Temple and Schur bounds for V₄ as a square with coupled diagonals

All 4 sites are V⁴⁺ (s = 1/2). H = Σ J Sᵢ·Sⱼ over 6 bonds (model values, cm⁻¹):
J = 230 on 3–4
J = 170 on 1–4
J = 100 on 1–2, 1–3, 2–3, 2–4
Bound E(S), the lowest energy of total spin S, and find the ground state's spin.

Bounds are rounded outwards (lower ones down, upper ones up), and the terms of Schur's sum are rounded up. Errors and differences come from the printed numbers.

With S(…) summing spins, H is H₀ = 100 S₁·S₃ + 170 S(1,3)·S₄ + 100 S(1,3,4)·S₂ plus V = 60 S₃·S₄. If S(1,3) and S(1,3,4) have spins a and b, H₀ has Kambe's levels ε = −35 a(a+1) + 35 b(b+1) + 50 S(S+1) − 176.25. Also 60 S₃·S₄ ≥ −60×(1/2)×(1/2 + 1) = −45.

By Weyl, a sector's nth level is at least its nth ε − 45; ρ is this bound for n = 2. Its first Kambe state has ⟨H⟩ = η ≥ E, where each bond of V adds J × projection factors × the dot product of the groups it joins. V's squared elements w to other states follow from 6j symbols, and only nonzero ones are listed. Temple gives E ≥ η − Σw/(ρ − η) if η < ρ. The Schur complement gives E ≥ L if L < ρ and Σ w/(ε − 45 − L) ≤ η − L.

S = 1, 3 multiplets: (a, b) = (1, 1/2) at ε = −120, (0, 1/2) at −50, (1, 3/2) at −15.
  η = −120 + 60×(1/2)×(−1) = −150, and ρ = −95.
  To (0, 1/2) at −50: w = 60²×3/16 = 675
  Temple: E ≥ −150 − 675/55 ≥ −162.28.
  Schur: L = −160.34 works, as 675/65.34 ≤ 10.331 ≤ 10.34.

S = 0, 2 multiplets: (a, b) = (1, 1/2) at ε = −220, (0, 1/2) at −150.
  η = −220 + 60×(1/2)×(−1) = −250, and ρ = −195.
  To (0, 1/2) at −150: w = 60²×3/16 = 675
  Temple: E ≥ −250 − 675/55 ≥ −262.28.
  Schur: L = −260.34 works, as 675/65.34 ≤ 10.331 ≤ 10.34.

Diagonalization certifies −156.3472 ≤ E(1) ≤ −156.3471. Errors from that upper end, relative to η − E ≈ −150 + 156.3471 = 6.3471, with Schur and Ritz keeping the lowest Kambe states exactly:
  Weyl: ≥ −165 (136%)
  Temple: ≥ −162.28 (93%)
  1 state: ≥ −160.34 (63%), ≤ −150 (100%)
  2 states: ≥ −156.3472 (<0.01%), ≤ −156.3471 (<0.01%)
Second-order perturbation theory, −150 − 675/70 ≈ −159.64, is too low by 52% of η − E.

For other spins Weyl gives E(2) ≥ 140 from (1, 3/2). So S = 0 is lowest, by between −156.3472 + 250 = 93.6528 and −156.3471 + 260.34 = 103.9929 cm⁻¹.